Ground-state bootstrap of a soft mode with two components

On the whole of ℝ², with ħ = 1, H = ½(p_x² + p_y²) + V and
  V = −2(x² + y²) + 0.5(x² + y²)² − 0.5x²y² + 2(x + y) − 0.5xy.
Bound the ground energy E₀ on both sides.

Bounds, including derived ones, are rounded outwards (lower ones down, upper ones up). Widths, growth factors and percentages come from the printed numbers, and keep two significant digits.

Expanded, V = 0.5x⁴ + 0.5x²y² + 0.5y⁴ − 2x² − 0.5xy − 2y² + 2x + 2y. The ground state is invariant under (x, y) → (y, x). The partial derivatives of V are
  V_x = 2x³ + xy² − 4x − 0.5y + 2
  V_y = x²y + 2y³ − 0.5x − 4y + 2
Stationarity, ⟨[H, O]⟩ = 0, gives
  O = xp_x: ⟨p_x²⟩ = 2⟨x⁴⟩ + ⟨x²y²⟩ − 4⟨x²⟩ − 0.5⟨xy⟩ + 2⟨x⟩
  O = p_x: 2⟨x³⟩ + ⟨xy²⟩ − 4⟨x⟩ − 0.5⟨y⟩ + 2 = 0
So E₀ = ⟨ε⟩, with ε = 1.5x⁴ + 1.5x²y² + 1.5y⁴ − 4x² − xy − 4y² + 3x + 3y.

Every state has ⟨O†O⟩ ≥ 0, and the ground state also has ⟨O†[H, O]⟩ ≥ 0, as O cannot lower its energy. For O = ∂_x + W, with a polynomial W, these are ⟨P⟩ ≥ 0 and ⟨N⟩ ≥ 0, where
  P = xV_x + W² − W_x, N = ½V_xx − 2WV_x + 0.5|∇W|², and likewise in the other variables.

From below:
  O = ∂_x + 2.46 + 0.554x − 0.28y − 0.867x² − 0.001xy − 0.305y²: P₁ = 2.751689x⁴ + 0.001734x³y + 1.528871x²y² + 0.00061xy³ + 0.093025y⁴ − 0.960636x³ + 0.484412x²y − 0.33738xy² + 0.1708y³ − 7.958724x² − 0.81516xy − 1.4222y² + 6.45968x − 1.3766y + 5.4976
  O = ∂_y + 2.46 − 0.28x + 0.554y − 0.305x² − 0.001xy − 0.867y²: P₂ = 0.093025x⁴ + 0.00061x³y + 1.528871x²y² + 0.001734xy³ + 2.751689y⁴ + 0.1708x³ − 0.33738x²y + 0.484412xy² − 0.960636y³ − 1.4222x² − 0.81516xy − 7.958724y² − 1.3766x + 6.45968y + 5.4976
  ε − 0.499P₁ − 0.499P₂ + 0.002V_x + 0.002V_y = 0.080487714x⁴ − 0.001169656x³y − 0.025813258x²y² − 0.001169656xy³ + 0.080487714y⁴ + 0.398128164x³ − 0.071368968x²y − 0.071368968xy² + 0.398128164y³ + 0.681081076x² − 0.18647032xy + 0.681081076y² + 0.45454308x + 0.45454308y − 5.4786048
This equals −5.735 + vᵀGv, where the positive pivots of G's Gaussian elimination show that it is a sum of squares:
  v = (y², xy, x², y, x, 1), G = [0.080487714, −0.000584828, −0.025, 0.199064082, −0.061, 0.078; −0.000584828, 0.024186742, −0.000584828, 0.025315516, 0.025, 0.026; −0.025, −0.000584828, 0.080487714, −0.060684484, 0.199064082, 0.078; 0.199064082, 0.025315516, −0.060684484, 0.525081076, −0.11923516, 0.22727154; −0.061, 0.025, 0.199064082, −0.11923516, 0.525081076, 0.22727154; 0.078, 0.026, 0.078, 0.22727154, 0.22727154, 0.2563952], pivots ≈ 0.080, 0.024, 0.073, 0.0031, 0.0037, 0.0011
Hence E₀ ≥ −5.735.

From above:
  O = ∂_x + 1.4x: N₃ = −5.6x⁴ − 2.8x²y² + 14.2x² + 1.4xy + 0.5y² − 5.6x − 1.02
  O = ∂_y + 1.4y: N₄ = −2.8x²y² − 5.6y⁴ + 0.5x² + 1.4xy + 14.2y² − 5.6y − 1.02
  −ε − 0.34N₃ − 0.34N₄ + 0.45V_x + 0.45V_y = 0.404x⁴ + 0.404x²y² + 0.404y⁴ + 0.9x³ + 0.45x²y + 0.45xy² + 0.9y³ − 0.998x² + 0.048xy − 0.998y² − 3.121x − 3.121y + 2.4936
This equals −2.2 + vᵀGv:
  v = (y², x², y, x, 1), G = [0.404, 0.202, 0.45, 0.225, −1.1; 0.202, 0.404, 0.225, 0.45, −1.1; 0.45, 0.225, 1.202, 0.024, −1.5605; 0.225, 0.45, 0.024, 1.202, −1.5605; −1.1, −1.1, −1.5605, −1.5605, 4.6936], pivots ≈ 0.40, 0.30, 0.70, 0.63, 0.23
Hence E₀ ≤ 2.2.

Give weight 1 to x and y and weight 2 to each momentum. Both conditions, for all O up to a total weight, and stationarity, for products of two such O, form a semidefinite program in the moments. Its least and greatest ⟨H⟩ bound E₀, and its duals are checked exactly. The width between the bounds is relative to the zero-point energy, E₀ − min V ≈ 2.95.

constraints | free moments | lower | upper | width | seconds
⟨V⟩ with position moments only | 8 | −8.6580 | none | — | 0.02
weight 2, without ⟨O†[H, O]⟩ ≥ 0 | 7 | −5.731 | none | — | 0.02
weight 2 (8 operators) | 10 | −5.731 | −0.54 | 1.8 | 0.04
weight 3 (16 operators) | 20 | −5.7125 | −5.630 | 0.028 | 0.08
weight 4 (30 operators) | 30 | −5.711302 | −5.71111 | 6.5×10⁻⁵ | 0.2
weight 5 (50 operators) | 48 | −5.71128939 | −5.71128929 | 3.4×10⁻⁸ | 0.7

Trial states give E₀ ≤ −5.672 (Hartree product) and E₀ ≤ −5.71128936 (44 oscillator states a variable). The bootstrap's upper bound passes the first at weight 4.

With constraints left out at weight 4, each bound's distance from the opposite end of the best interval, [−5.71128939, −5.71128936], grows by the factor in brackets:

restriction | lower | upper
momenta appear in no product | −5.7135 (×170) | −2.98 (×15000)
no O above weight 2 mixes variables | −5.71161 (×25) | −5.689 (×120)
⟨O†O⟩ only without momenta | −5.723 (×930) | −5.57 (×790)
⟨O†[H, O]⟩ ≥ 0 only to weight 3, stationarity kept | −5.71221 (×73) | −5.686 (×140)
⟨O†O⟩ only to weight 3 | −5.71157 (×22) | −5.7052 (×34)

The same constraints bound other means. The further columns are uncertified.

mean of | certified at weight 4 | a loose optimum at weight 2, without ⟨O†[H, O]⟩ ≥ 0 | Hartree product state
x | [−1.26995, −1.26988] | −1.27 | −1.27
x² | [1.80332, 1.80336] | 1.80 | 1.79
xy | [1.58215, 1.58224] | 1.58 | 1.61
x⁴ | [4.44111, 4.44128] | 4.44 | 4.36
p_x² | [1.40045, 1.40056] | 1.38 | 1.41

The variance of x is at least 0.19, so the dipole sum rule makes its polarizability at least 4 × 0.19² ≥ 0.144. A Gaussian with variances 0.17 and 0.17, centred at (−1.3, −1.3), gives E₀ ≤ −5.6180, above the best upper bound by 3.2% of the zero-point energy. The harmonic approximation min V + ½Σω, with min V ≈ −8.658 and ω ≈ 2.52, 3.64, gives −5.578, which is provably too high.